From DQG towards DQG+T1+T2, one inequality at a time: silacyclopropenylidene (C₂H₂Si) with C–H at 1.9 Å, (8e, 8o)

The model geometry is planar C2v, with these bond lengths in Å: C1–C2 1.35; each Si–C 1.83; C1–H1, C2–H2 1.09. Angle: H1–C1–C2 136°. From there C1–H1 and C2–H2 are set to 1.9 Å, the pieces moving rigidly. H is the Coulomb Hamiltonian of 8 electrons in the 8 natural orbitals of a ¹A₁ CASSCF/def2-SVP solution, with 10 inner orbitals (6 a₁, 1 b₁, 3 b₂) kept full. This finite model is defined by its integrals in double precision, and its lower bounds say nothing about the continuum.

Orbitals (C2v labels; main atomic weights):
1 (a₁): σ(C1–C2); C 2p 78%, C 2s 19%
2 (b₁): π(C–C, Si–C); C 2p 86%, Si 3p 13%
3 (a₁): σ(C–H); C 2p 47%, H 1s 37%
4 (b₂): σ(C–H); H 1s 60%, C 2p 29%
5 (a₁): σ*(C–H); H 1s 62%, C 2p 24%
6 (b₂): σ*(C–H); C 2p 43%, H 1s 39%
7 (a₂): π*(C1–C2); C 2p 100%
8 (b₂): σ*(C1–C2); C 2p 68%, C 2s 23%

The determinant Φ with occupations |22220000⟩ lies at −365.3090 hartree. E is H's lowest singlet eigenvalue, in millihartree (mEh) from there, and −E will be called the correlation energy. Starting from the DQG lower bound, how much does each short violated inequality of type T1 or T2 buy?

Energy bounds are rounded outwards (lower ones down, upper ones up). The gaps and percentages that follow come from the printed numbers.

⟨H⟩ is linear in the one- and two-electron density matrices (the moments), so its minimum under conditions that every state obeys is a lower bound, here certified in interval arithmetic. The minimizing moments are called the optimum. With annihilators a, occupations n = a†a and their total N, ⟨B†B⟩ ≥ 0 for any linear combination B of monomials aa (D), a†a† (Q) or a†a (G). For aaa (T1) or a†aa (T2), the three-electron terms cancel in ⟨B†B + BB†⟩ ≥ 0. The moments are spin-invariant, and obey the sum rules ⟨X(N − 8)⟩ = ⟨XS_z⟩ = 0 for X = 1 or a†a.

Full CI (480 ¹A₁ functions) gives a state Ψ with the leading weights |22220000⟩ 0.800, |22111100⟩ 0.066, |22202000⟩ 0.049, |20220020⟩ 0.015, |22022000⟩ 0.013, |22200200⟩ 0.011 and occupations 1.975, 1.944, 1.864, 1.790, 0.216, 0.134, 0.057, 0.021. Ψ proves E ≤ −159.065 and is numerically exact, so a lower bound's gap to that is its own slack. DQG gives E ≥ −174.34, a gap of 9.6% of the correlation energy, and DQG+T1+T2 gives E ≥ −159.998 (0.59%, in 2.4 s). Each step below finds a few monomials that expose a violation in the last optimum, imposes the condition on all their combinations (a small block of its matrix), and minimizes again. Progress is given as a share of the way from DQG to DQG+T1+T2. Moments are uncertified, and those of the DQG optimum include the occupations 1.968, 1.922, 1.866, 1.772, 0.235, 0.137, 0.074, 0.025.

Step 1. The optimum violates T1 on orbitals 4 [σ(C–H)] and 5, 6 [σ*(C–H)]. Take B₁ = a₆↑a₅↓a₄↑ and B₂ = a₆↑a₅↑a₄↓ (braces are anticommutators).
rounded mean of | Ψ | DQG
{B₁†, B₁} = n₄↑n₅↓n₆↑ + (1−n₄↑)(1−n₅↓)(1−n₆↑) = 1 − n₄↑ − n₅↓ − n₆↑ + n₄↑n₅↓ + n₄↑n₆↑ + n₅↓n₆↑ | 0.027 | 0.014
{B₂†, B₂} = n₄↓n₅↑n₆↑ + (1−n₄↓)(1−n₅↑)(1−n₆↑) | 0.003 | −0.002
{B₁†, B₂} = [n₆↑ + (1−n₆↑)]a†₄↑a†₅↓a₅↑a₄↓ = a†₄↑a†₅↓a₅↑a₄↓ | 0.007 | 0.011
The last column's −0.002 for B₂ is already impossible, and the cross term makes it worse. For B = B₁ − B₂, ⟨B†B + BB†⟩ = 0.014 − 0.002 − 2×0.011 = −0.010, against 0.016 in Ψ. Then E ≥ −174.09, up by 0.25, and 1.7% of the way.

Step 2. The optimum violates T2 on orbitals 2 [π(C–C, Si–C)], 4 [σ(C–H)], 5 [σ*(C–H)] and 7 [π*(C1–C2)]. Take B₁ = a†₅↓a₇↑a₄↑ and B₂ = a†₇↓a₇↑a₂↑.
rounded mean of | Ψ | after step 1
{B₁†, B₁} = n₄↑(1−n₅↓)n₇↑ + (1−n₄↑)n₅↓(1−n₇↑) = n₅↓ − n₄↑n₅↓ + n₄↑n₇↑ − n₅↓n₇↑ | 0.099 | 0.114
{B₂†, B₂} = n₂↑n₇↑(1−n₇↓) + (1−n₂↑)(1−n₇↑)n₇↓ | 0.005 | 0.001
{B₁†, B₂} = −[n₇↑ + (1−n₇↑)]a†₄↑a†₇↓a₅↓a₂↑ = −a†₄↑a†₇↓a₅↓a₂↑ | −0.015 | −0.028
In the last column the cross term's size exceeds the Cauchy–Schwarz limit √(0.114×0.001) = 0.011. For B = B₁ + 3B₂, ⟨B†B + BB†⟩ = 0.114 + 9×0.001 − 6×0.028 = −0.045, against 0.054 in Ψ. Then E ≥ −173.89, up by 0.20, and 3.1% of the way.

Step 3. The optimum violates T1 on orbitals 3, 4 [σ(C–H)] and 5 [σ*(C–H)]. For B = a₅↑a₄↑a₃↑, {B†, B} = n₃↑n₄↑n₅↑ + (1−n₃↑)(1−n₄↑)(1−n₅↑) = 1 − n₃↑ − n₄↑ − n₅↑ + n₃↑n₄↑ + n₃↑n₅↑ + n₄↑n₅↑ has the mean 0.002 in Ψ, but −0.004 in that optimum. Then E ≥ −173.77, up by 0.12, and 4.0% of the way.

Step 4. The optimum violates T2 on orbitals 2 [π(C–C, Si–C)], 3, 4 [σ(C–H)] and 5, 6 [σ*(C–H)]. Take B₁ = a†₂↓a₆↑a₄↑ and B₂ = a†₂↓a₅↑a₃↑.
rounded mean of | Ψ | after step 3
{B₁†, B₁} = (1−n₂↓)n₄↑n₆↑ + n₂↓(1−n₄↑)(1−n₆↑) = n₂↓ − n₂↓n₄↑ − n₂↓n₆↑ + n₄↑n₆↑ | 0.066 | 0.074
{B₂†, B₂} = (1−n₂↓)n₃↑n₅↑ + n₂↓(1−n₃↑)(1−n₅↑) | 0.025 | 0.011
{B₁†, B₂} = [(1−n₂↓) + n₂↓]a†₄↑a†₆↑a₅↑a₃↑ = a†₄↑a†₆↑a₅↑a₃↑ | −0.037 | −0.035
In the last column the cross term's size exceeds the Cauchy–Schwarz limit √(0.074×0.011) = 0.029. For B = B₁ + 2B₂, ⟨B†B + BB†⟩ = 0.074 + 4×0.011 − 4×0.035 = −0.022, against 0.018 in Ψ. Then E ≥ −173.72, up by 0.05, and 4.3% of the way.

Step 5. The optimum violates T2 on orbitals 2 [π(C–C, Si–C)], 3, 4 [σ(C–H)], 6 [σ*(C–H)] and 7 [π*(C1–C2)]. Take B₁ = a†₃↓a₇↑a₄↑, B₂ = a†₄↓a₆↑a₂↑ and B₃ = a†₄↓a₇↑a₃↑, with {B₁†, B₂} = 0.
rounded mean of | Ψ | after step 4
{B₁†, B₁} = (1−n₃↓)n₄↑n₇↑ + n₃↓(1−n₄↑)(1−n₇↑) = n₃↓ − n₃↓n₄↑ − n₃↓n₇↑ + n₄↑n₇↑ | 0.0651 | 0.0735
{B₂†, B₂} = n₂↑(1−n₄↓)n₆↑ + (1−n₂↑)n₄↓(1−n₆↑) | 0.0512 | 0.0588
{B₃†, B₃} = n₃↑(1−n₄↓)n₇↑ + (1−n₃↑)n₄↓(1−n₇↑) | 0.0274 | 0.0182
{B₁†, B₃} = −[n₇↑ + (1−n₇↑)]a†₄↑a†₄↓a₃↓a₃↑ = −a†₄↑a†₄↓a₃↓a₃↑ | −0.0356 | −0.0361
{B₂†, B₃} = [(1−n₄↓) + n₄↓]a†₂↑a†₆↑a₇↑a₃↑ = a†₂↑a†₆↑a₇↑a₃↑ | 0.0132 | 0.0215
For B = B₁ − B₂ + 2B₃, the last column gives ⟨B†B + BB†⟩ = 0.0735 + 0.0588 + 4×0.0182 − 4×0.0361 − 4×0.0215 = −0.0253, against 0.0307 in Ψ. Then E ≥ −173.64, up by 0.08, and 4.9% of the way.

Step 6. The optimum violates T1 on orbitals 2 [π(C–C, Si–C)], 4 [σ(C–H)], 5 [σ*(C–H)] and 7 [π*(C1–C2)]. Take B₁ = a₅↑a₂↓a₂↑ and B₂ = a₇↑a₄↓a₂↑.
rounded mean of | Ψ | after step 5
{B₁†, B₁} = n₂↑n₂↓n₅↑ + (1−n₂↑)(1−n₂↓)(1−n₅↑) = 1 − n₂↑ − n₂↓ − n₅↑ + n₂↑n₂↓ + n₂↑n₅↑ + n₂↓n₅↑ | 0.119 | 0.116
{B₂†, B₂} = n₂↑n₄↓n₇↑ + (1−n₂↑)(1−n₄↓)(1−n₇↑) | 0.004 | −0.001
{B₁†, B₂} = [n₂↑ + (1−n₂↑)]a†₂↓a†₅↑a₇↑a₄↓ = a†₂↓a†₅↑a₇↑a₄↓ | 0.015 | 0.024
The last column's −0.001 for B₂ is already impossible, and the cross term makes it worse. For B = B₁ − 3B₂, ⟨B†B + BB†⟩ = 0.116 − 9×0.001 − 6×0.024 = −0.037, against 0.065 in Ψ. Then E ≥ −173.50, up by 0.14, and 5.9% of the way.

Step 7. The optimum violates T2 on orbitals 1 [σ(C1–C2)], 3 [σ(C–H)] and 5, 6 [σ*(C–H)]. Take B₁ = a†₆↓a₅↑a₃↑, B₂ = a†₅↓a₆↑a₁↑ and B₃ = a†₅↓a₆↑a₃↑, with {B₁†, B₂} = 0.
rounded mean of | Ψ | after step 6
{B₁†, B₁} = n₃↑n₅↑(1−n₆↓) + (1−n₃↑)(1−n₅↑)n₆↓ = n₆↓ + n₃↑n₅↑ − n₃↑n₆↓ − n₅↑n₆↓ | 0.0627 | 0.0689
{B₂†, B₂} = n₁↑(1−n₅↓)n₆↑ + (1−n₁↑)n₅↓(1−n₆↑) | 0.0249 | 0.0204
{B₃†, B₃} = n₃↑(1−n₅↓)n₆↑ + (1−n₃↑)n₅↓(1−n₆↑) | 0.0286 | 0.0182
{B₁†, B₃} = −[n₃↑ + (1−n₃↑)]a†₅↑a†₅↓a₆↓a₆↑ = −a†₅↑a†₅↓a₆↓a₆↑ | −0.0336 | −0.0356
{B₂†, B₃} = [(1−n₅↓)n₆↑ − n₅↓(1−n₆↑)]a†₁↑a₃↑ = −(n₅↓ − n₆↑)a†₁↑a₃↑ | −0.0056 | −0.0122
For B = B₁ + B₂ + 2B₃, the last column gives ⟨B†B + BB†⟩ = 0.0689 + 0.0204 + 4×0.0182 − 4×0.0356 − 4×0.0122 = −0.0291, against 0.0452 in Ψ. Then E ≥ −173.40, up by 0.10, and 6.6% of the way.

Step 8. The optimum violates T1 on orbitals 2 [π(C–C, Si–C)] and 7 [π*(C1–C2)]. For B = a₇↑a₂↓a₂↑, {B†, B} = n₂↑n₂↓n₇↑ + (1−n₂↑)(1−n₂↓)(1−n₇↑) = 1 − n₂↑ − n₂↓ − n₇↑ + n₂↑n₂↓ + n₂↑n₇↑ + n₂↓n₇↑ has the mean 0.001 in Ψ, but −0.002 in that optimum. Then E ≥ −173.37, up by 0.03, and 6.8% of the way.

Some later steps, taken in the same way:
step | type | the block's lowest eigenvalue | E ≥ | of the way | gap over −E
10 | T2 | −0.0033 | −173.30 | 7.3% | 8.9%
15 | T1 | −0.0016 | −173.07 | 8.9% | 8.8%
20 | T2 | −0.0015 | −172.93 | 9.8% | 8.7%
30 | T1 | −0.0017 | −172.51 | 13% | 8.5%
40 | T1 | −0.0011 | −172.25 | 15% | 8.3%

At step 10, withdrawing the block of step 1, 2, 3, 4, 5, 6, 7 or 8 would cost 0.36, 0.07, 0.22, under 0.01, 0.28, 0.21, 0.11 or under 0.01 mEh. After step 40, the whole matrices still have an eigenvalue of −0.010 in T1 and −0.016 in T2.